Frustrating spins 2 on an edge-capped tetrahedron

All 5 sites have spin s = 2. H = Σ J Sᵢ·Sⱼ over 8 bonds:
J = 2 on 1–2, 2–3, 2–4
J = 1 on 1–5
J = x on 1–3, 1–4, 2–5, 3–4
As x rises from 0, bound the first point x* at which the ground state's total spin changes.

Bounds are rounded outwards (lower ones down, upper ones up), and the intercepts and slopes of the states' lines are rounded up. Percentages come from the printed bounds.

Write H = A + xB. For x ≤ 0, Lieb–Mattis applies to the sublattices {1,3,4} and {2,5}, of spins 3×2 = 6 and 2×2 = 4, so S = 2. Let E be the lowest energy with S = 2, and F that of the other 10 sectors. Certified diagonalization (<0.1 s) gives, at x = 0:
S | multiplets | energy ≥ | slope ⟨B⟩ ≤
0 | 16 | −25.130 | 4.894
1 | 45 | −29.026 | 9.766
2 | 65 | −32.956 | 15.651
3 | 70 | −31.857 | 14.310
4 | 64 | −30.205 | 12.740
5 | 51 | −27.803 | 11.142
The 5 sectors left out have energy ≥ −24.423.

Split B into solvable pieces, with S(…) summing spins:
  0.5 S(1,3,4)² ≥ 0
  S₂·S₅ ≥ −2×(2 + 1) = −6
Subtract the squares' s(s+1) terms, 1.5×6 = 9. So B ≥ −6 − 9 = −15. By Weyl, F ≥ −31.857 − 15x while E's state at x = 0 gives E ≤ −32.955 + 15.651x, so x* ≥ 1.098/30.651 ≥ 0.0358.

E and F are concave, so they lie above their chords and below their states' lines ⟨A⟩ + x⟨B⟩. The spin holds while one of E's lines is under F's chords, and has changed once one of F's lines is under E's chords. A coarse scan first finds the spin changed at x = 0.5, so start there.
x = 0.5: E ≥ −25.446 with line −32.01 + 13.131x, and F ≥ −25.452 (S = 3) with line −30.044 + 9.185x.
  −32.01 + 13.131x minus F's chord is −0.153 at 0 and 0.0075 at 0.5, so x* ≥ 0.5×0.153/0.1605 ≥ 0.476.
  −30.044 + 9.185x minus E's chord is 2.912 at 0 and −0.0055 at 0.5, so x* ≤ 0.5×2.912/2.9175 ≤ 0.500.
x = 0.49: E ≥ −25.5776 with line −32.1172 + 13.3465x, and F ≥ −25.5452 (S = 3) with line −30.2019 + 9.5038x.
  [0, 0.49] is safe: at worst, at 0.49, −25.577 < −25.546.
  −32.01 + 13.131x minus F's chord is −0.03061 at 0.49 and 0.0075 at 0.5, so x* ≥ 0.49 + 0.01×0.03061/0.03811 ≥ 0.4980.
  −30.044 + 9.185x minus E's chord is 0.03425 at 0.49 and −0.0055 at 0.5, so x* ≤ 0.49 + 0.01×0.03425/0.03975 ≤ 0.4987.

So 0.4980 ≤ x* ≤ 0.4987. The width is 0.14% of the lower end, and Weyl's bound reached 7.2% of that end. To first order in x, S = 1 would cross at (−29.026 + 32.956)/(15.651 − 9.766) ≈ 0.668. Classical spins start to cant near 0.453. Further diagonalization finds a ground state with S = 3 at x = 0.5; S = 2 at x = 1, 1.5 and 2; S = 1 at x = 3; S = 0 at x = 5 and 10.